Three protons and four neutrons in the 0f7/2 shell with an attraction in J = 5 pairs alone: bounds on the lowest I = 23/2, T = 1/2 level

Three protons and four neutrons occupy one j = 7/2 orbit, a finite basis of 16 states. In MeV,
H = −n₅,
where n_J counts the pairs of angular momentum J = 0, …, 7 (isospin 1 for even J, 0 for odd). The lowest level thus has as many J = 5 pairs as its quantum numbers permit. Bound E, the lowest of the six levels with total spin I = 23/2 and isospin T = 1/2.

Bounds are rounded outwards (lower ones down, upper ones up), and the certificate's collected terms down. Gaps and percentages come from the printed numbers.

⟨H⟩ depends only on the mean n_J ≥ 0, so minimizing it under any conditions that every state obeys bounds E from below. There are 7·6/2 = 21 pairs, so E ≥ 21·(−1) = −21. Written as a sum over pairs, T² fixes Y = n₀ + n₂ + n₄ + n₆ at T(T + 1)/2 + 3·7·5/8 = 27/2. Likewise I² fixes X = 2 n₁ + 6 n₂ + 12 n₃ + 20 n₄ + 30 n₅ + 42 n₆ + 56 n₇ at I(I + 1) + 7·5·j(j + 1) = 575/4 + 2205/4 = 695. These sum rules give −7.50, at n₄ = 97/22, n₅ = 15/2 and n₆ = 100/11.

The square of the rank-k multipole operator (k = 2, …, 7) can't be negative. Recoupled into pairs, it is G_k = 7 + 2 Σ R_k(J) n_J ≥ 0, with R_k(J) = −8(−1)^J{7/2 7/2 J; 7/2 7/2 k} (a 6j symbol). The isovector one (k ≥ 1) is G′_k = 21 + 2 (Σ_(J even) − 3 Σ_(J odd)) R_k(J) n_J ≥ 0. The SO(5) quasi-spin Casimir gives n₀ = [(7 − v)(15 − v)/4 + t(t + 1) − 3/4]/8 at seniority v and reduced isospin t. State counting allows (v, t) = (5, 3/2), (5, 1/2) and (7, 1/2), with n₀ = 1, 5/8 and 0, so n₀ ≤ 1.

Of these 14 inequalities the minimum violates three. Each step imposes the violated one that raises the bound most. Bounds come from the unrounded minima.
1. G₂ = 7 + (210 n₀ + 170 n₁ + 98 n₂ + 10 n₃ − 70 n₄ − 110 n₅ − 70 n₆ + 98 n₇)/105 is −69/7 there. Imposing G₂ ≥ 0 gives E ≥ −6.49, at n₀ ≈ 2.94, n₅ ≈ 6.48, n₆ ≈ 10.56 and n₇ ≈ 1.02. In its place, G′₄ (which was −4.1) would give −7.05 and G′₅ (which was −1.5) would give no gain.
2. G₃ = 7 − (462 n₀ + 286 n₁ + 22 n₂ − 186 n₃ − 202 n₄ + 6 n₅ + 238 n₆ − 98 n₇)/231 is −9.50 there. Imposing G₃ ≥ 0 gives E ≥ −5.26, at n₂ ≈ 3.38, n₄ ≈ 1.54, n₅ ≈ 5.25, n₆ ≈ 8.58 and n₇ ≈ 2.25. In its place, n₀ ≤ 1 would give −5.99 and G′₅ (which was −1.7) would give −6.38.
3. G′₄ = 21 + (1386 n₀ − 1518 n₁ − 462 n₂ + 1818 n₃ + 154 n₄ − 1854 n₅ − 462 n₆ − 294 n₇)/693 is −1.63 there. Imposing G′₄ ≥ 0 gives E ≥ −5.19, at n₀ ≈ 0.3792, n₂ ≈ 2.661, n₄ ≈ 2.069, n₅ ≈ 5.184, n₆ ≈ 8.391 and n₇ ≈ 2.316.
Now all 14 hold. For a certificate, subtract the conditions with rounded multipliers, collect terms, and give all 21 pairs the lowest coefficient:
H ≥ H − 0.2366 G₂ − 0.1458 G₃ − 0.04165 G′₄ − 0.801 (Y − 27/2) − 0.0143 (X − 695)
≥ 17.2005 − 1.0659 n₀ − 0.1400 n₁ − 1.0660 n₂ − 0.4208 n₃ − 1.0661 n₄ − 1.0660 n₅ − 1.0659 n₆ − 1.0659 n₇
≥ 17.2005 − 21·1.0661 ≥ −5.19.
Leaving out one group at a time, the linear program falls to −6.63 without the even-rank G_k, to −5.64 without the odd-rank G_k and to −5.26 without the G′_k, and can spare seniority.

Trial states in this sector bound E from above. One of greatest G₂, with n_J ≈ 0.61, 0.60, 2.49, 0.81, 3.16, 1.52, 7.25, 4.57, gives E ≤ −1.51. The best I = 23/2, T = 1/2 vector in 19 determinants (10 ms), with n_J ≈ 0.35, 0.07, 2.05, 0.97, 3.33, 3.23, 7.77, 3.23, gives E ≤ −3.22. The best vector's excess of 1.97 MeV over −5.19 comes from the certificate's terms (multiplier times value in the unrounded state), led by 0.6453·0.969 for n₃ (32%), 0.2366·2.04 for G₂ (25%), 0.1458·3.01 for G₃ (22%), 0.04165·8.27 for G′₄ (17%) and 0.9261·0.0682 for n₁ (3%). The other 1% is rounding and smaller terms.

For O of the form a†a†a† (T1) or a†a†a (T2), the three-body terms of O†O + OO† ≥ 0 cancel, which leaves 37 matrix conditions on the n_J, of size ≤ 8. Step 3 violates 17, above all T2 at rank 1/2 and isospin 1/2. That one implies −47 n₀ − 98 n₁ + n₂ + 209 n₃ + 91 n₄ − 40 n₅ − 53 n₆ + 36 n₇ ≥ 0, where step 3 has −396, and this cut alone gives −4.39. With all 37, a minimum (uncertified) has n_J ≈ 0.35, 0.00, 2.06, 0.64, 3.60, 3.69, 7.49, 3.17.
conditions | E ≥ | gap | time
sum rules | −7.50 | 460% | <1 ms
linear program | −5.19 | 212% | 2 ms
+ T1 | −4.41 | 128% | 30 ms
+ T2 | −3.69 | 51% | 70 ms
Gaps to the upper bound are shares of the 0.93 MeV of binding below −2.29, the mean energy of all T = 1/2 states. So −3.69 ≤ E ≤ −3.22 MeV, with the lower bound from the T2 row, whose own certificate isn't printed.

Adding ⟨H⟩ ≤ −3.22 and extremizing each n_J encloses its mean in the true lowest state.
J | linear program | + T1, T2
0 | 0.00 to 1.00 | 0.00 to 1.00
1 | 0.00 to 2.03 | 0.00 to 0.52
2 | 0.00 to 5.54 | 0.94 to 3.09
3 | 0.00 to 2.41 | 0.23 to 1.39
4 | 0.00 to 8.16 | 2.59 to 4.89
5 | 3.22 to 5.19 | 3.22 to 3.69
6 | 4.87 to 10.19 | 6.53 to 8.47
7 | 1.87 to 4.12 | 2.75 to 3.79
An average state of this isospin has n₅ = 55/24, so the lowest one has at least 1.4 times as many J = 5 pairs.